Two-electron density-matrix bounds for borirene (C₂H₃B), (10e, 11o)

The model geometry is planar C2v, with these bond lengths in Å: C1–C2 1.35; each B–C 1.48; C1–H1, C2–H2 1.09; B–H3 1.19. Angle: H1–C1–B 158°. H is the Coulomb Hamiltonian of 10 electrons in the 11 natural orbitals of a ¹A₁ CASSCF/cc-pVDZ solution, with 5 inner orbitals (4 a₁, 1 b₂) kept full. This finite model is defined by its integrals in double precision, and its lower bounds say nothing about the continuum.

Orbitals (C2v labels; main atomic weights):
1 (a₁): σ(B–C, C–H); C 2p 57%, H1/H2 1s 29%
2 (b₂): σ(C–H); H1/H2 1s 43%, C 2p 32%
3 (a₁): σ(B–C, C–H); C 2p 45%, C 2s 16%, H1/H2 1s 14%
4 (b₂): mixed; B 2p 44%, C 2p 39%
5 (b₁): π(C–C, B–C); C 2p 80%, B 2p 19%
6 (a₂): π*(C1–C2); C 2p 99%
7 (b₂): σ*(B–C); B 2p 52%, C 2p 32%
8 (a₁): σ*(B–C, C–H); C 2s 34%, H1/H2 1s 33%
9 (b₂): σ*(C–H); H1/H2 1s 51%, C 2p 35%
10 (b₁): π*(B–C); B 2p 71%, C 2p 18%, non-valence 11%
11 (a₁): σ*(B–C, C–H); B 2s 32%, C 2p 25%, H1/H2 1s 23%, non-valence 11%

The determinant Φ with occupations |22222000000⟩ lies at −102.1083 hartree. E is H's lowest singlet eigenvalue, in millihartree (mEh) from there, and −E will be called the correlation energy. How closely does each positivity condition bound E, and what does it forbid?

Energy bounds are rounded outwards (lower ones down, upper ones up). The gaps and percentages that follow come from the printed numbers, and are rounded down where marked ≥.

⟨H⟩ is linear in the one- and two-electron density matrices (the moments), so its minimum under conditions that every state obeys is a lower bound, here certified in interval arithmetic. The minimizing moments are called the optimum. With annihilators a, occupations n = a†a and their total N, ⟨B†B⟩ ≥ 0 for any linear combination B of monomials aa (D), a†a† (Q) or a†a (G). For aaa (T1) or a†aa (T2), the three-electron terms cancel in ⟨B†B + BB†⟩ ≥ 0. The moments are spin-invariant, and obey the sum rules ⟨X(N − 10)⟩ = ⟨XS_z⟩ = 0 for X = 1 or a†a. So the 10 electrons form 15 singlet and 30 triplet pairs, and the 12 holes 21 and 45. The 1,069 distinct moments fill blocks of these sizes.
operators | A₁ | A₂ | B₁ | B₂
D, Q, spin 0 | 24 | 12 | 12 | 18
D, Q, spin 1 | 13 | 12 | 12 | 18
G, spin 0 | 37 | 24 | 24 | 36
G, spin 1 | 37 | 24 | 24 | 36
T1, spin 1/2 | 120 | 100 | 100 | 120
T1, spin 3/2 | 40 | 45 | 40 | 40
T2, spin 1/2 | 364 | 301 | 302 | 364
T2, spin 3/2 | 160 | 145 | 140 | 160

H couples Φ by V = 121 mEh to a function with occupations |22220200000⟩ that lies Δ = 785 above it, so those two alone reach about Δ/2 − √(V² + Δ²/4) = −18. Full CI (15,472 ¹A₁ functions) gives a state Ψ with the leading weights |22222000000⟩ 0.926, |22220200000⟩ 0.015, |22211010010⟩ 0.0046, |22202020000⟩ 0.0037, |22121110000⟩ 0.0037, |22112011000⟩ 0.0031 and occupations 1.980, 1.979, 1.978, 1.970, 1.940, 0.048, 0.029, 0.024, 0.019, 0.017, 0.015. Ψ proves E ≤ −120.858 and is numerically exact, so a lower bound's gap to that is its own slack. Among cheaper upper bounds, CISD (142 functions) gives −112.9, CISDT (898 functions) gives −114.7 and CISDTQ (3,472 functions) gives −120.60.

In the ladder, Pauli caps each spin orbital at one electron. An eigenvalue is the least value of a condition's mean square over B with coefficients of norm 1, and the last column has those below −10⁻⁵ of the next two conditions, at each optimum.
conditions | E ≥ | gap | gap over −E | seconds | eigenvalues
D | −7445 | 7324.142 | 6060% | 0.7 | Q −4.0, G −20
D+Pauli | −5160 | 5039.142 | 4169% | 0.7 | Q −1.0, G −7.0
DQ | −1617 | 1496.142 | 1238% | 0.7 | G −3.7, T1 −0.50
DG | −152.1 | 31.242 | 26% | 1.1 | Q −0.040, T1 −0.040
DQG | −146.7 | 25.842 | 21% | 1.2 | T1 −0.014, T2 −0.019
DQG+T1 | −129.92 | 9.062 | 7.5% | 3.1 | T2 −0.0049
DQG+T2 | −121.556 | 0.698 | 0.58% | 25 | T1 −0.00004
DQG+T1+T2 | −121.551 | 0.693 | 0.57% | 27 | –

D alone lets orbital 2 [σ(C–H)] hold 4.03 electrons, and Pauli closes 31% of the D gap.

The D+Pauli optimum violates Q, for example on orbital 2 [σ(C–H)]. For B = a†₂↑a†₂↓, B†B = (1−n₂↑)(1−n₂↓) = 1 − n₂↑ − n₂↓ + n₂↑n₂↓ has the mean 0.004 in Ψ, but −0.951 in that optimum. In all, Q closes 70% of the D+Pauli gap. Imposing this inequality alone gives E ≥ −5135, or 0.7% of the gain from Q.

The DQ optimum violates G, for example on orbitals 2 [σ(C–H)], 3 [σ(B–C, C–H)], 5 [π(C–C, B–C)] and 6 [π*(C1–C2)]. Take B₁ = a†₂↑a₆↑ and B₂ = a†₃↓a₅↓.
rounded mean of | Ψ | DQ
B₁†B₁ = (1−n₂↑)n₆↑ = n₆↑ − n₂↑n₆↑ | 0.001 | 0.117
B₂†B₂ = (1−n₃↓)n₅↓ = n₅↓ − n₃↓n₅↓ | 0.010 | −0.131
B₁†B₂ = a†₆↑a₂↑a†₃↓a₅↓ = −a†₃↓a†₆↑a₅↓a₂↑ | 0.000 | 0.555
The last column's −0.131 for B₂ is already impossible, and the cross term makes it worse. For B = B₁ − B₂, ⟨B†B⟩ = 0.117 − 0.131 − 2×0.555 = −1.124, against 0.011 in Ψ. In all, G closes 98% of the DQ gap. Imposing this 2×2 block alone gives E ≥ −1613, or 0.3% of the gain from G. All of G on these 4 orbitals gives E ≥ −1607, or 0.7% of that gain.

The DG optimum violates Q, for example on orbitals 4 [mixed], 5 [π(C–C, B–C)] and 6 [π*(C1–C2)]. Take B₁ = a†₆↑a†₆↓, B₂ = a†₅↑a†₅↓ and B₃ = a†₄↑a†₄↓.
rounded mean of | Ψ | DG
B₁†B₁ = (1−n₆↑)(1−n₆↓) = 1 − n₆↑ − n₆↓ + n₆↑n₆↓ | 0.970 | 0.964
B₂†B₂ = (1−n₅↑)(1−n₅↓) = 1 − n₅↑ − n₅↓ + n₅↑n₅↓ | 0.019 | 0.021
B₃†B₃ = (1−n₄↑)(1−n₄↓) = 1 − n₄↑ − n₄↓ + n₄↑n₄↓ | 0.006 | 0.012
B₁†B₂ = a₆↓a₆↑a†₅↑a†₅↓ = a†₅↑a†₅↓a₆↓a₆↑ | −0.123 | −0.132
B₁†B₃ = a₆↓a₆↑a†₄↑a†₄↓ = a†₄↑a†₄↓a₆↓a₆↑ | −0.023 | −0.048
B₂†B₃ = a₅↓a₅↑a†₄↑a†₄↓ = a†₄↑a†₄↓a₅↓a₅↑ | 0.004 | −0.011
For B = B₁ + 4B₂ + 3B₃, the last column gives ⟨B†B⟩ = 0.964 + 16×0.021 + 9×0.012 − 8×0.132 − 6×0.048 − 24×0.011 = −0.200, against 0.302 in Ψ. In all, Q closes 17% of the DG gap. Imposing this 3×3 block alone gives E ≥ −151.9, or 3.7% of the gain from Q. All of Q on these 3 orbitals gives E ≥ −151.9, or 3.7% of that gain.

The DQG optimum violates T1, for example on orbitals 5 [π(C–C, B–C)], 6 [π*(C1–C2)] and 10 [π*(B–C)]. Take B₁ = a₁₀↓a₁₀↑a₆↑ and B₂ = a₆↑a₅↓a₅↑ (braces are anticommutators).
rounded mean of | Ψ | DQG
{B₁†, B₁} = n₆↑n₁₀↑n₁₀↓ + (1−n₆↑)(1−n₁₀↑)(1−n₁₀↓) = 1 − n₆↑ − n₁₀↑ − n₁₀↓ + n₆↑n₁₀↑ + n₆↑n₁₀↓ + n₁₀↑n₁₀↓ | 0.963 | 0.967
{B₂†, B₂} = n₅↑n₅↓n₆↑ + (1−n₅↑)(1−n₅↓)(1−n₆↑) | 0.005 | 0.001
{B₁†, B₂} = [n₆↑ + (1−n₆↑)]a†₁₀↑a†₁₀↓a₅↓a₅↑ = a†₁₀↑a†₁₀↓a₅↓a₅↑ | −0.051 | −0.069
In the last column the cross term's size exceeds the Cauchy–Schwarz limit √(0.967×0.001) = 0.031. For B = B₁ + 9B₂, ⟨B†B + BB†⟩ = 0.967 + 81×0.001 − 18×0.069 = −0.194, against 0.450 in Ψ. In all, T1 closes 65% of the DQG gap. Imposing this 2×2 block alone gives E ≥ −146.5, or 1.2% of the gain from T1. All of T1 on these 3 orbitals gives E ≥ −146.4, or 1.8% of that gain.

The DQG optimum violates T2, for example on orbitals 5 [π(C–C, B–C)], 6 [π*(C1–C2)] and 7 [σ*(B–C)]. For B = a†₇↑a₆↑a₅↑, {B†, B} = n₅↑n₆↑(1−n₇↑) + (1−n₅↑)(1−n₆↑)n₇↑ = n₇↑ + n₅↑n₆↑ − n₅↑n₇↑ − n₆↑n₇↑ has the mean 0.004 in Ψ, but −0.003 in that optimum. In all, T2 closes 97% of the DQG gap. Imposing this inequality alone gains next to nothing. All of T2 on these 3 orbitals gives E ≥ −146.4, or 1.2% of the gain from T2.

T2 closes 92% of the DQG+T1 gap. Its eigenvalue −0.0049 at that optimum belongs to B = 0.46 a†₆↑a₁₀↑a₅↑ + 0.38 a†₆↓a₁₀↓a₅↑ + 0.26 a†₁₀↑a₆↑a₅↑ + 0.19 a†₇↑a₆↑a₄↑ − 0.17 a†₉↓a₁₁↓a₅↑ + …

The optima's moments, here and above, are uncertified. In this selection, n with no arrow counts both spins, and S is an orbital's spin.
rounded mean of | Ψ | DQG+T1+T2 | DQG+T1 | DQG | DQ
n₁ | 1.980 | 1.980 | 1.978 | 1.976 | 1.003
n₂ | 1.979 | 1.979 | 1.976 | 1.972 | 1.004
n₃ | 1.978 | 1.977 | 1.974 | 1.969 | 0.989
n₄ | 1.970 | 1.969 | 1.960 | 1.955 | 0.999
n₅ | 1.940 | 1.939 | 1.938 | 1.931 | 0.936
n₆ | 0.048 | 0.049 | 0.057 | 0.061 | 0.976
n₇ | 0.029 | 0.029 | 0.032 | 0.036 | 0.994
n₈ | 0.024 | 0.025 | 0.028 | 0.031 | 0.955
n₉ | 0.019 | 0.020 | 0.021 | 0.024 | 0.993
n₁₀ | 0.017 | 0.017 | 0.021 | 0.028 | 0.367
n₁₁ | 0.015 | 0.015 | 0.016 | 0.017 | 0.784
a†₆↑a†₆↓a₅↓a₅↑ | −0.123 | −0.124 | −0.124 | −0.126 | −0.037
a†₇↑a†₇↓a₄↓a₄↑ | −0.062 | −0.063 | −0.074 | −0.090 | 0.098
a†₁₀↑a†₁₀↓a₅↓a₅↑ | −0.051 | −0.052 | −0.054 | −0.069 | −0.012
S₅·S₆ | −0.006 | −0.006 | −0.005 | −0.007 | −0.014
S₅·S₁₀ | −0.006 | −0.006 | −0.006 | −0.006 | −0.002

So −121.551 ≤ E ≤ −120.858. CISD provably holds at least 112.9/146.7 ≥ 76.9% of the correlation energy by DQG, and 112.9/121.551 ≥ 92.8% by DQG+T1+T2.